A Coulomb centre in an anisotropic trap

(a) A particle in three dimensions has H = p₁² + p₂² + (1/4)p₃² − 1/r + x²/4 + 4y² + z²/16, with ħ = 1 and momenta p₁, p₂, p₃ along x, y, z. Enclose its lowest energy E₀.
(b) As in (a), with H = p₁² + p₂² + (4/9)p₃² − 1/r + x²/4 + 4y² + z²/16.

Bounds are rounded outwards (lower ones down, upper ones up). Gaps and percentages come from the rounded numbers as printed.

(a) Split the coefficient of pᵢ² as sᵢ² + tᵢ². Expanding Σ‖(sᵢ∂ᵢ + κxᵢ/r)ψ‖² ≥ 0 gives Σsᵢ²pᵢ² ≥ (κ/r)Σsᵢ(1 − xᵢ²/r²) − κ², and the last sum is at least that of the two smallest sᵢ, so κ can be set to cancel the Coulomb term. The rest of each kinetic term goes to the trap, as t²p² + w²x² ≥ tw.

All of the kinetic energy: s = (1, 1, 1/2) needs κ = 1/(1/2 + 1) = 2/3, so E₀ ≥ −4/9 > −0.45.

One share for all axes: s = (4/5, 4/5, 2/5) leaves t = (3/5, 3/5, 3/10), and needs κ = 1/(2/5 + 4/5) = 5/6, so E₀ ≥ −25/36 + 3/10 + 6/5 + 3/40 = 317/360 > 0.88.

A share for each axis: s = (3/5, 3/5, 12/25) leaves t = (4/5, 4/5, 7/50), and needs κ = 1/(12/25 + 3/5) = 25/27, so E₀ ≥ −625/729 + 2/5 + 8/5 + 7/200 > 1.17.

A radial state sees the averages over the axes, (3/4)(−∇² + V) with V = 23r²/12 − 4/(3r); call the bracket's lowest level ε. The state ψ = e^(−a²r²/2) has ⟨rⁿ⁺²⟩/⟨rⁿ⟩ = (n + 3)/(2a²) and ⟨r⟩ = 2/(√π·a), and kinetic energy 3a²/2. So ⟨−∇² + V⟩ = 3a²/2 + 23/(8a²) − 8a/(3√π), which has a minimum near a = 1.33, and a = 4/3 gives ε ≤ 8/3 + 207/128 − 32/(9√π) < 2.28. Hence, from the unrounded value, E₀ ≤ (3/4)ε ≤ 1645/512 − 8/(3√π) < 1.71.

So 1.17 ≤ E₀ ≤ 1.71, a gap of 30% of the kinetic energy (1.80). Numerically (uncertified) E₀ ≈ 1.411. On the same scale the lower bounds −0.45, 0.88 and 1.17 miss it by 103%, 30% and 13%, and the upper by 17%.

(b) All of the kinetic energy: s = (1, 1, 2/3) needs κ = 1/(2/3 + 1) = 3/5, so E₀ ≥ −9/25 = −0.36.

One share for all axes: s = (3/5, 3/5, 2/5) leaves t = (4/5, 4/5, 8/15), and needs κ = 1/(2/5 + 3/5) = 1, so E₀ ≥ −1 + 2/5 + 8/5 + 2/15 = 17/15 > 1.13.

A share for each axis: s = (3/5, 3/5, 8/13) leaves t = (4/5, 4/5, 10/39), and needs κ = 1/(3/5 + 3/5) = 5/6, so E₀ ≥ −25/36 + 2/5 + 8/5 + 5/78 = 641/468 > 1.36.

A radial state sees the averages over the axes, (22/27)(−∇² + V) with V = 621r²/352 − 27/(22r); call the bracket's lowest level ε. The state ψ = e^(−a²r²/2) has ⟨rⁿ⁺²⟩/⟨rⁿ⟩ = (n + 3)/(2a²) and ⟨r⟩ = 2/(√π·a), and kinetic energy 3a²/2. So ⟨−∇² + V⟩ = 3a²/2 + 1863/(704a²) − 27a/(11√π), which has a minimum near a = 1.29, and a = 5/4 gives ε ≤ 75/32 + 1863/1100 − 135/(44√π) < 2.31. Hence, from the unrounded value, E₀ ≤ (22/27)ε ≤ 11843/3600 − 5/(2√π) < 1.88.

So 1.36 ≤ E₀ ≤ 1.88, a gap of 29% of the kinetic energy (1.77). Numerically (uncertified) E₀ ≈ 1.553. On the same scale the lower bounds −0.36, 1.13 and 1.36 miss it by 108%, 24% and 11%, and the upper by 18%.